Replacing the long-range repulsion in an acyclic C₁₂H₁₄ non-Kekulé diradical by a short-range lower bound

The molecule is C₁₂H₁₄, with the SMILES [CH2]C=C(C=C)C=CC(=C)C([CH2])=C. Its 12 carbons, numbered in that order, have one π orbital each, and the 11 bonds are 1–2–3–4–5, 6–7–8–9, 10–11, 3–6, 8–10 and 10–12. The Hamiltonian is H = −t Σ hᵢⱼ + U Σ nᵢ↑nᵢ↓ + Σ Vᵢⱼ(nᵢ − 1)(nⱼ − 1), where hᵢⱼ = Σσ (c†ᵢσ cⱼσ + h.c.) hops along a bond. Here t = 2.4 eV and U = 11.26 eV. The geometry is idealized as flat, with bonds of 1.4 Å and 120° angles; 1–2–3–4, 6–3–4–5, 2–3–6–7, 3–6–7–8, 6–7–8–10 and 7–8–10–11 are trans. The last sum has each pair of atoms once. At r Å apart, Vᵢⱼ is Ohno's form U/√(1 + (Ur/14.4)²) rounded to 0.01 eV, which at the shortest distances gives 7.59 eV at 1.40 Å, 5.25 eV at 2.425 Å and 4.68 eV at 2.80 Å.

E₀ is the lowest energy of this finite Pariser–Parr–Pople model with 12 π electrons. How much of the repulsion can a short-range model keep, while staying below it as an operator?

Bounds are rounded outwards (lower ones down, upper ones up), and the uniform repulsion W is rounded down. Errors come from the printed numbers.

Up to one-body terms the repulsion is ½Σᵢⱼ Vᵢⱼnᵢnⱼ, with Vᵢᵢ = U. Some of its rows are:
atom 1: 11.26, 7.59, 5.25, 3.67, 3.28, 4.68, 3.28, 2.77, 2.87, 2.20, 1.92, 2.02
atom 2: 7.59, 11.26, 7.59, 5.25, 4.68, 5.25, 3.67, 2.87, 2.77, 2.31, 1.95, 2.20
atom 3: 5.25, 7.59, 11.26, 7.59, 5.25, 7.59, 5.25, 3.67, 3.28, 2.87, 2.31, 2.77
atom 4: 3.67, 5.25, 7.59, 11.26, 7.59, 5.25, 4.68, 3.28, 2.77, 2.77, 2.20, 2.87
atom 5: 3.28, 4.68, 5.25, 7.59, 11.26, 3.67, 3.28, 2.51, 2.20, 2.20, 1.82, 2.31
atom 6: 4.68, 5.25, 7.59, 5.25, 3.67, 11.26, 7.59, 5.25, 4.68, 3.67, 2.87, 3.28

Put xᵢ = nᵢ − 1, so that Σxᵢ = 0; all eigenvalues below are on such neutral vectors. If V − W is positive semidefinite on them, dropping ½x·(V − W)x can only lower the energy. This is Onsager's argument, and it leaves the repulsion W and a one-body potential. The simpler model's ground state, tried in the full H, also gives an upper bound. A uniform on-site W can be as large as V's least eigenvalue, 1.779 eV, whose charge pattern is (0.10, −0.21, 0.40, −0.25, 0.11, −0.35, 0.38, −0.48, 0.20, 0.37, −0.13, −0.14). With W = 1.77 eV, the dropped term's mean in H's numerical ground state is spread over V's eigenvectors as follows.

eigenvalue v | ⟨x²⟩ along it | ½(v − 1.77)⟨x²⟩
1.779 | 0.6796 | 0.003
1.967 | 0.6184 | 0.061
2.915 | 0.5536 | 0.317
3.331 | 0.5796 | 0.452
4.035 | 0.4725 | 0.535
4.734 | 0.3404 | 0.504
5.974 | 0.2661 | 0.559
7.639 | 0.1860 | 0.546
10.525 | 0.0936 | 0.410
11.246 | 0.0880 | 0.417
22.791 | 0.0367 | 0.386

A small semidefinite program then chooses, for each of three ranges, a W that is positive semidefinite on neutral vectors and makes that mean nearly least, and V − W ⪰ 0 is checked exactly after rounding. The longest-ranged W is not shown. The table has each entry where some W isn't 0.

atom or pair | V | W on-site | W up to one bond
1 | 11.26 | 5.59 | 5.84
2 | 11.26 | 0.39 | 4.47
3 | 11.26 | 1.71 | 3.73
4 | 11.26 | 0.85 | 4.54
5 | 11.26 | 5.23 | 6.06
6 | 11.26 | 1.11 | 3.69
7 | 11.26 | 2.50 | 3.90
8 | 11.26 | 0.29 | 4.08
9 | 11.26 | 4.86 | 4.99
10 | 11.26 | 0.56 | 3.37
11 | 11.26 | 4.24 | 5.48
12 | 11.26 | 4.49 | 4.56
1–2 | 7.59 | 0 | 1.86
2–3 | 7.59 | 0 | 1.04
3–4 | 7.59 | 0 | 1.08
3–6 | 7.59 | 0 | 0.99
4–5 | 7.59 | 0 | 1.95
6–7 | 7.59 | 0 | 0.92
7–8 | 7.59 | 0 | 1.21
8–9 | 7.59 | 0 | 1.29
8–10 | 7.59 | 0 | 1.06
10–11 | 7.59 | 0 | 1.25
10–12 | 7.59 | 0 | 0.76

Each interacting model's energy is certified by Barta's inequality in Lieb's cone of spin-reflection-positive states, in about 15 s. The best determinant found, which breaks spin symmetry with |n↑ − n↓| up to 0.69, gives −21.877 eV, which is 1.435 eV above the last row's upper bound. Errors are measured from that bound, as shares of this correlation energy.

W | largest eigenvalue of V − W | dropped term's mean in H's state | Σ⟨nᵢ↑nᵢ↓⟩ in the simpler model | E₀ ≥ | E₀ ≤ | lower bound's error
none (Hartree) | 22.79 | 7.655 | degenerate | −33.003 | – | 675%
uniform on-site | 21.02 | 4.190 | 2.45 | −28.337 | −22.215 | 350%
on-site | 20.56 | 3.080 | 2.23 | −26.935 | −22.615 | 252%
up to one bond | 16.08 | 1.318 | 2.10 | −24.763 | −23.150 | 101%
up to two bonds | 10.81 | 0.924 | 2.06 | −24.313 | −23.221 | 70%
all of V | 0.00 | 0.000 | 1.96 | −23.313 | −23.312 | –

Cutting V off in the fluctuations x, while keeping the one-body potential, isn't safe. Taking U alone or U and the bonds' Vᵢⱼ as W leaves least eigenvalues of −9.48 and −10.23 eV in V − W, and gives energies of about −13.421 and −27.150 eV, the first of which is above E₀.